Spin conditions in density-matrix bounds: oxyallyl (C₃H₄O) with C1–C2 at 2.1 Å, (6e, 6o)

The model geometry, chosen for the triplet, is planar C2v, with these bond lengths in Å: C1–C2, C2–C3 1.44; C2–O 1.26; C1–H1, C3–H4 1.09; C1–H2, C3–H3 1.09. Angles: C3–C2–C1 121°, H1–C1–C2 118°, H2–C1–C2 122°. Dihedral: C3–C2–C1–H1 180°. From there C1–C2 is set to 2.1 Å, the pieces moving rigidly. H is the Coulomb Hamiltonian of 6 electrons in the 6 natural orbitals of a CASSCF/6-31G solution, averaged equally over ³A′ and ¹A′, with 12 inner orbitals (12 a′) kept full. This finite model is defined by its integrals in double precision, and its lower bounds say nothing about the continuum.

Orbitals (Cs labels; main atomic weights):
1 (a″): π(C2–O); O 2p 48%, C2 2p 42%
2 (a′): σ(C1–C2); C1 2p 39%, C2 2p 33%
3 (a″): nonbonding π; C1 2p 45%, C3 2p 35%
4 (a″): nonbonding π; C1 2p 53%, C3 2p 39%
5 (a′): σ*(C1–C2); C1 2p 34%, C2 2p 30%, C2 2s 15%
6 (a″): π*(C2–C3, C2–O); C2 2p 55%, O 2p 26%

The determinant Φ with occupations |221100⟩ and unpaired spins up lies at −190.5056 hartree. E is H's lowest triplet eigenvalue, in millihartree (mEh) from there, and −E will be called the correlation energy. How much does each way of imposing the spin tighten the lower bound, and can the bounds order the triplet and the singlet of this H?

Energy bounds are rounded outwards (lower ones down, upper ones up). The gaps and percentages that follow come from the printed numbers.

⟨H⟩ is linear in the one- and two-electron density matrices (the moments), so its minimum under conditions that every state obeys is a lower bound, here certified in interval arithmetic. The minimizing moments are called the optimum. With annihilators a, occupations n = a†a and their total N, ⟨B†B⟩ ≥ 0 for any linear combination B of monomials aa (D), a†a† (Q) or a†a (G). For aaa (T1) or a†aa (T2), the three-electron terms cancel in ⟨B†B + BB†⟩ ≥ 0. T2′ is ⟨B†B + CC†⟩ ≥ 0, where C is of type a†aa and B adds single annihilators to it.

Full CI (93 ³A′ functions) gives a state Ψ with the leading weights |221100⟩ 0.859, |201120⟩ 0.043, |121101⟩ 0.030, |021102⟩ 0.024, |211110⟩ 0.013, |022101⟩ 0.0046 and occupations 1.889, 1.882, 1.004, 1.000, 0.118, 0.107. Ψ proves E ≤ −97.588 and is numerically exact, so a lower bound's gap to that is its own slack. The lowest singlet (¹A′, led by |222000⟩ 0.480, |220200⟩ 0.381) is at most −94.624, the lowest quintet (⁵A′, led by |211110⟩ 0.881, |121101⟩ 0.042) is at most 86.5 and the lowest septet (⁷A′, led by |111111⟩ 1.00) is at most 321.3.

With only ⟨X(N − 6)⟩ = 0, for X = 1 or a†a, every spin is admitted. ⟨X(S_z − 1)⟩ = 0 admits every S ≥ 1. ⟨S²⟩ = 2 on spin-averaged moments admits mixtures, such as 2/3 singlet and 1/3 quintet (2/3×0 + 1/3×6 = 2). Those trial states give 2/3×(−94.624) + 1/3×86.5 ≈ −34.2, which is above E, so this mixture does no harm. One can also fix ⟨S²⟩ together with any S_z of the triplet. In the top component, S_z = 1, which is Ψ's and has 4 ↑ and 2 ↓ electrons, ⟨S₋S₊⟩ = 2 − 1×2 = 0, so ⟨XS₊⟩ = 0 as well.

Lower bounds on E, with gaps over the correlation energy:
imposed | moments | DQG | DQG+T1 | DQG+T1+T2′ | seconds | ⟨S²⟩ at DQG
no spin | 204 | −114.75 (18%) | −101.93 (4.4%) | −98.146 (0.57%) | 0.07/0.1/0.6 | 1.45
S², averaged | 204 | −113.14 (16%) | −101.37 (3.9%) | −98.134 (0.56%) | 0.06/0.1/0.7 | 2.00
S_z = 1 alone | 500 | −102.01 (4.5%) | −98.287 (0.72%) | −97.680 (0.094%) | 0.2/0.4/2.8 | 2.00
S², S_z = 0 | 500 | −111.18 (14%) | −100.74 (3.2%) | −98.066 (0.49%) | 0.3/0.5/3.1 | 2.00
S², S_z = 1, S₊ | 500 | −101.90 (4.4%) | −98.271 (0.70%) | −97.676 (0.090%) | 0.3/0.6/2.8 | 2.00

The top component closes 72% of the averaged DQG gap. In a true triplet, the projection theorem gives that component's n↑, n↓ = n/2 ± 1/2 ⟨s·S⟩ for an orbital with occupation n and spin s. At the DQG optima (uncertified):
orbital | n↑, n↓ in Ψ | top component | averaged n | averaged ⟨s·S⟩ | implied n↑, n↓
1 | 0.958, 0.931 | 0.957, 0.927 | 1.884 | −0.011 | 0.937, 0.948
2 | 0.947, 0.935 | 0.946, 0.927 | 1.864 | 0.028 | 0.946, 0.918
3 | 0.977, 0.026 | 0.973, 0.030 | 1.004 | 0.970 | 0.987, 0.017
4 | 0.983, 0.017 | 0.978, 0.022 | 1.002 | 1.001 | 1.002, 0.001
5 | 0.065, 0.053 | 0.072, 0.054 | 0.134 | 0.029 | 0.082, 0.053
6 | 0.070, 0.037 | 0.073, 0.039 | 0.111 | −0.017 | 0.047, 0.064
No triplet has n₄↑ = 1.002.

Even in the top component, the DQG optimum violates T1, for example on orbitals 1 [π(C2–O)], 5 [σ*(C1–C2)] and 6 [π*(C2–C3, C2–O)]. Take B₁ = a₆↓a₆↑a₅↑ and B₂ = a₆↑a₅↑a₁↓ (braces are anticommutators).
rounded mean of | Ψ | DQG
{B₁†, B₁} = n₅↑n₆↑n₆↓ + (1−n₅↑)(1−n₆↑)(1−n₆↓) = 1 − n₅↑ − n₆↑ − n₆↓ + n₅↑n₆↑ + n₅↑n₆↓ + n₆↑n₆↓ | 0.8649 | 0.8714
{B₂†, B₂} = n₁↓n₅↑n₆↑ + (1−n₁↓)(1−n₅↑)(1−n₆↑) | 0.0095 | 0.0051
{B₁†, B₂} = [n₅↑n₆↑ − (1−n₅↑)(1−n₆↑)]a†₆↓a₁↓ = −(1 − n₅↑ − n₆↑)a†₆↓a₁↓ | 0.0788 | 0.0816
In the last column the cross term's size exceeds the Cauchy–Schwarz limit √(0.8714×0.0051) = 0.0667. For B = B₁ − 8B₂, ⟨B†B + BB†⟩ = 0.8714 + 64×0.0051 − 16×0.0816 = −0.1078, against 0.2121 in Ψ. Alone, this 2×2 block gains next to nothing.

There too, the DQG optimum violates T2, for example on orbitals 1 [π(C2–O)], 2 [σ(C1–C2)], 5 [σ*(C1–C2)] and 6 [π*(C2–C3, C2–O)]. Take B₁ = a†₆↓a₅↓a₅↑ and B₂ = a†₁↓a₅↑a₂↓.
rounded mean of | Ψ | DQG
{B₁†, B₁} = n₅↑n₅↓(1−n₆↓) + (1−n₅↑)(1−n₅↓)n₆↓ = n₆↓ + n₅↑n₅↓ − n₅↑n₆↓ − n₅↓n₆↓ | 0.0782 | 0.0739
{B₂†, B₂} = (1−n₁↓)n₂↓n₅↑ + n₁↓(1−n₂↓)(1−n₅↑) | 0.0066 | 0.0045
{B₁†, B₂} = −[n₅↑ + (1−n₅↑)]a†₁↓a†₅↓a₆↓a₂↓ = −a†₁↓a†₅↓a₆↓a₂↓ | −0.0167 | −0.0212
In the last column the cross term's size exceeds the Cauchy–Schwarz limit √(0.0739×0.0045) = 0.0182. For B = B₁ + 3B₂, ⟨B†B + BB†⟩ = 0.0739 + 9×0.0045 − 6×0.0212 = −0.0128, against 0.0374 in Ψ. Alone, this 2×2 block gains next to nothing.

With averaged moments, the DQG optimum violates T1, for example on orbitals 1 [π(C2–O)], 3 [nonbonding π] and 6 [π*(C2–C3, C2–O)]. For B = a₆↑a₃↑a₁↑, {B†, B} = n₁↑n₃↑n₆↑ + (1−n₁↑)(1−n₃↑)(1−n₆↑) = 1 − n₁↑ − n₃↑ − n₆↑ + n₁↑n₃↑ + n₁↑n₆↑ + n₃↑n₆↑ has the mean 0.008 in the averaged Ψ, but −0.009 in that optimum.

The singlet is bounded with averaged moments and ⟨S²⟩ = 0. With the top component's bounds and the two trial energies, that encloses its height above the triplet.
conditions | singlet ≥ | at least | at most
DQG | −108.33 | −108.33 − (−97.588) = −10.742 | −94.624 − (−101.90) = 7.276
DQG+T1 | −98.28 | −98.28 − (−97.588) = −0.692 | −94.624 − (−98.271) = 3.647
DQG+T1+T2′ | −95.041 | −95.041 − (−97.588) = 2.547 | −94.624 − (−97.676) = 3.052
DQG+T1+T2′ proves that the triplet is the lower of the two in these orbitals, and the last rung pins the splitting to a width of 0.505, or 17% of the trial energies' difference.